Exactly solvable pieces for the SU(4) Heisenberg model on the triangle-decorated martini lattice, J = (1, 1, 1, 1/4, 3/4)

SU(4) spins, each with four colours, sit on the infinite martini lattice with an extra site joined to both ends of every bond. Its 2D cell has ten sites (A1 to A3, B, C1 to C3, D1 to D3), and B(0,−1) is B shifted by (0,−1) cells. Each cell's 18 bonds form five symmetry classes:
class 1, J₁ = 1: A1–A2, A1–A3, A2–A3 (original bonds, making triangles)
class 2, J₂ = 1: A1–C1, A1–C3, A2–C1, A2–C2, A3–C2, A3–C3 (making hexagons)
class 3, J₃ = 1: A1–B(0,−1), A2–B, A3–B(−1,0) (original bonds, making three-arm stars)
class 4, J₄ = 1/4: A1–D3(0,−1), A2–D1, A3–D2 (making dimers)
class 5, J₅ = 3/4: B–D1, B–D2(1,0), B–D3 (making three-arm stars)
H = Σ J Pᵢⱼ counts each bond once, and Pᵢⱼ swaps two sites' colours. Bound the ground-state energy per site, e.

Decimal bounds are rounded outwards (lower ones down, upper ones up). Gaps and percentages come from the printed numbers.

Let pₖ be the mean of ⟨P⟩ over class k. The classes have 3/10, 3/5, 3/10, 3/10 and 3/10 bonds per site, so e = (3/10)p₁ + (3/5)p₂ + (3/10)p₃ + (3/40)p₄ + (9/40)p₅. An operator inequality on a small piece, averaged over its symmetry copies, constrains p₁, p₂, p₃, p₄ and p₅ in any state. Minimizing e under such constraints gives a lower bound. A piece's sites are numbered as listed. The sum C of all swaps within a set equals Σ (column − row) over the boxes of its Young diagram, which has at most four rows, and subsets' diagrams combine by the Littlewood–Richardson rule. Diagrams are given by row lengths, in the order of the C terms.

Single bonds allow −1 ≤ p₁, p₂, p₃, p₄, p₅ ≤ 1, so e ≥ −3/2, with the optimum p = (−1, −1, −1, −1, −1).

Stars.
(a) On the five-arm star {A1, A2, A3, C1, C3, B(0,−1)}, P₁₂+P₁₃+P₁₄+P₁₅+P₁₆ = C(1…6) − C(2…6) has minimum −3, at [2,2,1,1] [2,2,1] (C = −5, −2) and [3,1³] [3,1,1] (C = −3, 0), and next −2, for example at [3,2,1] [3,2] (C = 0, 2). Its bonds 1–2, 1–3 (class 1), 1–4, 1–5 (class 2) and 1–6 (class 3) give 2p₁ + 2p₂ + p₃ ≥ −3, which the last optimum's −5 violates.
(b) The five-arm star {A1, A2, A3, C1, C3, D3(0,−1)} has the levels of (a). Its bonds 1–2, 1–3 (class 1), 1–4, 1–5 (class 2) and 1–6 (class 4) give 2p₁ + 2p₂ + p₄ ≥ −3, which the last optimum's −5 violates.
(c) On the six-arm star {B, A2, D1, D3, A1(0,1), A3(1,0), D2(1,0)}, P₁₂+P₁₃+P₁₄+P₁₅+P₁₆+P₁₇ = C(1…7) − C(2…7) has minimum −3, at [2³,1] [2³] (C = −6, −3), [3,2,1,1] [3,2,1] (C = −3, 0) and [4,1³] [4,1,1] (C = 0, 3), and next −2. Its bonds 1–2, 1–5, 1–6 (class 3) and 1–3, 1–4, 1–7 (class 5) give 3p₃ + 3p₅ ≥ −3, which the last optimum's −6 violates.
By p₂ ≥ −1, (a), (b) and (c), e = (3/10)p₂ + (3/40)(2p₁ + 2p₂ + p₃) + (3/40)(2p₁ + 2p₂ + p₄) + (3/40)(3p₃ + 3p₅) ≥ −3/10 − 9/40 − 9/40 − 9/40 = −39/40, now at p = (−1/2, −1, 0, 0, −1).

Simplices gain nothing, as p = (−1/2, −1, 0, 0, −1) still satisfies all 3 inequalities kept for these pieces, which aren't listed here.

Complete multipartite pieces gain nothing, as p = (−1/2, −1, 0, 0, −1) still satisfies the one inequality kept for these pieces: 2p₁ + 2p₂ ≥ −4, from equal weights on the square {A1, A2, A3, C1} (opposite corners first).

Pieces with weighted inner bonds.
(d) On the triangle {C1, A1, A2}, 2(P₁₂+P₁₃) − P₂₃ = 2C(1…3) − 3C(2,3) has minimum −3, at [1³] [1,1] (C = −3, −1) and [2,1] [2] (C = 0, 1), and next 3, for example at [2,1] [1,1] (C = 0, −1). Its bonds 2–3 (class 1) and 1–2, 1–3 (class 2), counted with their weights, give −p₁ + 4p₂ ≥ −3, which the last optimum's −7/2 violates.
The new optimum also rests on a piece of an earlier kind.
(e) On the four-arm star {B, A2, D1, D3, D2(1,0)}, P₁₂+P₁₃+P₁₄+P₁₅ = C(1…5) − C(2…5) has minimum −3, at [2,1³] [2,1,1] (C = −5, −2), and next −2, for example at [2,2,1] [2,2] (C = −2, 0). Its bonds 1–2 (class 3) and 1–3, 1–4, 1–5 (class 5) give p₃ + 3p₅ ≥ −3, which the last optimum's −3 just meets.
By (e), (a), (b), (c) and (d), e = (3/200)(p₃ + 3p₅) + (21/200)(2p₁ + 2p₂ + p₃) + (3/40)(2p₁ + 2p₂ + p₄) + (3/50)(3p₃ + 3p₅) + (3/50)(−p₁ + 4p₂) ≥ −9/200 − 63/200 − 9/40 − 9/50 − 9/50 = −189/200, now at p = (−3/5, −9/10, 0, 0, −1).

Trial states give upper bounds.
A group of n sites, antisymmetrized in n colours, has P = −1 inside. Between groups of n and m sites with s colours in common, ⟨P⟩ = s/(nm).
Colour {A1, A2, A3, C3} with 1,2,3,4, {B, D1, D3, D2(1,0)} with 1,2,3,4, {C1} with 1 and {C2} with 1, and repeat in every cell. Then p₁ = −1, p₂ = (2 × (−1) + 4 × 1/4)/6 = −1/6, p₃ = 1/4, p₄ = 1/4 and p₅ = −1, so e ≤ −17/32 = −0.53125.
Random colours have e = 3/8, and the trial state gains 29/32 on that.

Each row keeps the pieces above it, except in the last column. Gaps run from the exact fractions above to the −17/32 of the trial state, relative to that gain.
pieces added | inequalities kept for these pieces (the strongest for each left side) | e ≥ | gap | e ≥ from these and single bonds
single bonds | 10 | −1.5000 | 107% | −1.5000
stars | 36 | −0.9750 | 49% | −0.9750
simplices | 3 | −0.9750 | 49% | −1.5000
complete multipartite pieces | 1 | −0.9750 | 49% | −1.5000
pieces with weighted inner bonds | 71 | −0.9450 | 46% | −1.5000
Of the inequalities kept in all rows together, 105 aren't printed above, as no bound in the table needs them.

So −0.9450 ≤ e ≤ −0.5312. The trial state leaves slack 1/4 in (e), 11/12 in (a), 11/12 in (b), 3/4 in (c) and 10/3 in (d). Multiplied by 3/200, 21/200, 3/40, 3/50 and 3/50, that is 1%, 23%, 17%, 11% and 48% of the gap of 331/800. With e ≤ −17/32, single bonds and the lettered inequalities force p₁ ≤ 0.653; p₂ ≤ 0.240.

Varying J₅ alone also uses:
  2p₁ + 2p₂ + p₃ + p₄ ≥ −3, from equal weights on the six-arm star {A1, A2, A3, C1, C3, B(0,−1), D3(0,−1)}
The bound is then a broken line:
J₅ | optimal p | e ≥
0 to 2/5 | (−1/5, −4/5, −1, 0, 0) | −21/25
2/5 to 2 | (−3/5, −9/10, 0, 0, −1) | −18/25 − (3/10)J₅